Densest packings on the chain that avoid given separations

The infinite chain has a site at every integer x, and R is the distance between two sites. Each site has an occupation n = 0 or 1. Pairs fall into symmetry classes, and no two particles may form a pair of an excluded class.

class | R² | example | pairs per site
1 | 1 | 0 to 1 | 1
2 | 4 | 0 to 2 | 1
3 | 9 | 0 to 3 | 1
5 | 25 | −4 to 1 | 1
8 | 64 | −5 to 3 | 1

Bound the greatest density θ of this hard-core gas, over all configurations, when the excluded classes are {2, 3}, {1, 2, 3, 5} or {1, 2, 3, 5, 8}.

An inequality that holds in every state of a small cluster can be averaged over all the cluster's symmetry images. That makes it a linear constraint on θ = ⟨n⟩ and on each class's P = ⟨nᵢnⱼ⟩ in any configuration, periodic or not. Below, a, b, c, … are the values on a cluster's sites, in order, and brackets give the classes of their pairs.

Excluding {2, 3}.
On the pair a at 0, b at 2 [excluded], ⟨(1−a)(1−b)⟩ = 1 − 2θ ≥ 0. Hence θ ≤ 1/2.
On the straight row a at 1, b at −1, c at 2, d at 0, e at 3 [ab, bc, cd, de, ea excluded], one of a ≠ b, b ≠ c, c ≠ d, d ≠ e, e ≠ a must fail. Their failure rates obey 5(1 − 2θ) ≥ 1, or 2 − 5θ ≥ 0. Hence θ ≤ 2/5.
With particles only where x ≡ 0, 1 mod 5 (5-site cell), θ = 2/5 is attained.

Excluding {1, 2, 3, 5}.
On the straight row 0, 1, 2 [all pairs excluded], only one particle fits, so 1 − 3θ ≥ 0. Hence θ ≤ 1/3.
On the straight row a at −1, b at 0, c at 1, d at 2 [all pairs excluded], only one particle fits, so 1 − 4θ ≥ 0. Hence θ ≤ 1/4.
With particles only where x ≡ 0 mod 4 (4-site cell), θ = 1/4 is attained.

Excluding {1, 2, 3, 5, 8}.
On the straight row −4, 0, 4 [ac excluded; ab, bc in a further class 4, with R² = 16], the integer N = a−b+c has ⟨N⟩ = θ and ⟨N²⟩ = 3θ − 4P₄, so N(N−1) ≥ 0 gives θ − 2P₄ ≥ 0. On the straight row a at −2, b at −1, c at 0, d at 1, e at 2, f at 3 [ab, ac, ad, af, bc, bd, be, cd, ce, cf, de, df, ef excluded; ae, bf in 4], N = a+b+c+d+e+f has ⟨N⟩ = 6θ and ⟨N²⟩ = 6θ + 4P₄, so (N−1)(N−2) ≥ 0 gives 1 − 6θ + 2P₄ ≥ 0. Adding these two cancels P₄ and leaves 1 − 5θ ≥ 0. Hence θ ≤ 1/5.
With particles only where x ≡ 0, 4 mod 10 (10-site cell), θ = 1/5 is attained.

excluded classes | sites in the largest cluster that the bound uses | upper bound | packing's density | gap relative to that density
{2, 3} | 5 | 2/5 | 2/5 | 0
{1, 2, 3, 5} | 4 | 1/4 | 1/4 | 0
{1, 2, 3, 5, 8} | 6 | 1/5 | 1/5 | 0